Bounds on the magnetization of the Hubbard model on a chain with four-rings, pentagons and four sites per cell at n = 3/4

Spin-½ electrons move on an infinite one-dimensional lattice with sites A, B, C and D in each cell. Each cell's bonds, with the far end's cell offset in brackets, are of five types:
  α: A–B, C–D
  β: A–C
  γ: B–D
  δ: A–A(1), C–C(1)
  ζ: B–D(1)
Coordination numbers are 4 for A and C, and 3 for B and D.

  H = −Σ_bonds t T_ij + Σ_sites U d_i,

with T_ij = Σ_σ (c†_iσ c_jσ + h.c.), n_i = n_i↑ + n_i↓ and d_i = n_i↑ n_i↓. Here t = 1 and U = 6. There are n = 3/4 electrons per site, or 3 per cell. Let m be twice the total Sᶻ per site, and e(m) the lowest energy per site at that m. How large can m be in a ground state, with and without a field term −b m?

Bounds are rounded outwards (lower ones down, upper ones up), the lines' intercepts down and trial values Φ up. Percentages come from the printed numbers, and the percentage of saturation is rounded up.

Lower bounds come from Anderson's argument. In a symmetry-averaged state equivalent terms have equal means, so one cell of H − μ Σ n_i − 2bSᶻ has the same mean as any cluster operator h with the same total coefficient for each type of term. That mean is at least the lowest level of h over all particle numbers, or the sum of these if several clusters share h. The equivalent sites are A ~ C and B ~ D. The coefficients are optimized on the sites A0 B0 D0 D1 (I) and A0 B0 C0 A1 (II), and then on A0 B0 A1 B1 C1 D1 A2, there with T_ij and S_i·S_j allowed on further pairs (S_i the spin at i), in 4 s a point. Sites are named by position, so B1 is site B of cell 1. Upper bounds are from matrix-product states of bond dimension up to 56. The gap between the two is given relative to the energy 0.895 that the lowest trial state gains over uncorrelated sites, filled at random so as to minimize just the on-site terms. These have energy 0.

At m = 1/12, with sites numbered from 1 as listed, the coefficients on four sites, at μ = 0.84 and b = 0.15, round to
  h on I = −0.69 T_12 − T_23 − T_24 + 0.05 d_1 + 6.91 d_2 + 1.8 d_3 + 1.8 d_4 + 0.02 n_1 − 0.87 n_2 − 0.3 n_3 − 0.3 n_4 + 0.01 Sᶻ_1 − 0.51 Sᶻ_2 − 0.03 Sᶻ_3 − 0.03 Sᶻ_4.
  h on II = −1.31 T_12 − T_13 − 2 T_14 + 8.16 d_1 + 3.79 d_4 + 1.49 d_2 − 0.92 n_1 + 0.02 n_3 − 0.8 n_4 − 0.21 n_2 − 0.38 Sᶻ_1 − 0.23 Sᶻ_4 − 0.03 Sᶻ_2.
With 0, 1, 2, … electrons the lowest levels are about 0.00, −2.32, −3.265, −3.264, −3.242, −2.96, −1.64, 0.91, 7.66 on I; 0.00, −3.48, −5.190, −5.193, −5.195, −4.86, −3.41, 1.10, 9.62 on II. The proved minima give e ≥ [−3.2654 − 5.1948 + 0.84 × 3 + 0.15 × 1/3]/4 ≥ −1.473. A separate certificate, not shown, has less rounded coefficients, and its own minima over all particle numbers give −1.472.

At m = 7/12, the coefficients on four sites, at μ = 0.29 and b = 1.15, round to
  h on I = −0.68 T_12 − T_23 − T_24 − 0.07 d_1 + 6.28 d_2 + 1.52 d_3 + 1.52 d_4 + 0.19 n_1 − 0.92 n_2 − 0.02 n_3 − 0.01 n_4 − 0.26 Sᶻ_1 − 2.23 Sᶻ_2 − 0.58 Sᶻ_3 − 0.58 Sᶻ_4.
  h on II = −1.32 T_12 − T_13 − 2 T_14 + 9.1 d_1 − 0.11 d_3 + 3.08 d_4 + 2.68 d_2 − 1.17 n_1 + 0.39 n_3 + 0.01 n_4 + 0.37 n_2 − 2.24 Sᶻ_1 − 0.71 Sᶻ_3 − 1.39 Sᶻ_4 − 1.21 Sᶻ_2.
The levels are about 0.00, −2.95, −3.251, −3.280, −3.272, −2.68, −1.17, 0.80, 7.73 on I; 0.00, −4.14, −4.580, −4.584, −4.583, −3.45, −0.16, 3.89, 13.95 on II. The proved minima give e ≥ [−3.2796 − 4.5838 + 0.29 × 3 + 1.15 × 7/3]/4 ≥ −1.078. A separate certificate with less rounded coefficients gives −1.077.

The table's other lower bounds, including all those on 7 sites, come from separate certificates that are not shown. Unless stated otherwise, what follows uses the better lower bound in each row. Full polarization is m = 3/4. Each certificate holds at every m, as a line of slope b below e(m).
m | lower bound, 4 sites | lower bound, 7 sites | upper bound | gap | the better bound's line
0 | −1.478 | −1.143 | −0.895 | 28% | −1.143
1/12 | −1.472 | −1.140 | −0.889 | 28% | −1.147 + 0.078m
1/4 | −1.414 | −1.111 | −0.880 | 26% | −1.172 + 0.243m
5/12 | −1.263 | −1.058 | −0.866 | 21% | −1.234 + 0.422m
1/2 | −1.171 | −1.004 | −0.847 | 18% | −1.513 + 1.017m
7/12 | −1.077 | −0.915 | −0.797 | 13% | −1.576 + 1.132m
3/4 | −0.876 | −0.701 | −0.628 | 8.2% | –
At full polarization any large enough b will do, so no line is listed.

Without a field, no line may lie above a trial energy at the ground state's m. Here the state with m = 0 reaches −0.895, so m ≤ (−0.895 + 1.576)/1.132 ≤ 0.61. That is 82% of saturation at most. By convexity and spin reversal e(0) is the minimum, so full polarization costs at least −0.701 + 0.895 = 0.194 and at most −0.628 + 1.143 = 0.515 per site. To beat the state with m = 1/2, saturation needs b ≥ (−0.701 + 0.847)/0.25 ≥ 0.584.

In a field, m minimizes e − bm. A line a + sm and a trial value Φ of e − bm then require a + (s − b)m ≤ Φ.
  At b = 0.2 the state with m = 5/12 reaches −0.949, so m ≤ (−0.949 + 1.576)/(1.132 − 0.2) ≤ 0.68.
  At b = 0.7 the state with m = 7/12 reaches −1.205, so m ≥ (−1.205 + 1.147)/(0.078 − 0.7) ≥ 0.09.
  At b = 0.9 the state with m = 7/12 reaches −1.322, so m ≥ (−1.322 + 1.172)/(0.243 − 0.9) ≥ 0.22.
  At b = 0.5 the table's lines give no useful limit on m.

Convexity also brackets the field that holds a given m between chords (lower limits under 0.01 are left out):
  m = 1/12: b ≤ (−0.797 + 1.140)/0.5 ≤ 0.69
  m = 1/4: b ≤ (−0.797 + 1.111)/(1/3) ≤ 0.95
  m = 5/12: b ≤ (−0.628 + 1.058)/(1/3) ≤ 1.29
  m = 1/2: b ≤ (−0.628 + 1.004)/0.25 ≤ 1.51
  m = 7/12: b ≤ (−0.628 + 0.915)/(1/6) ≤ 1.73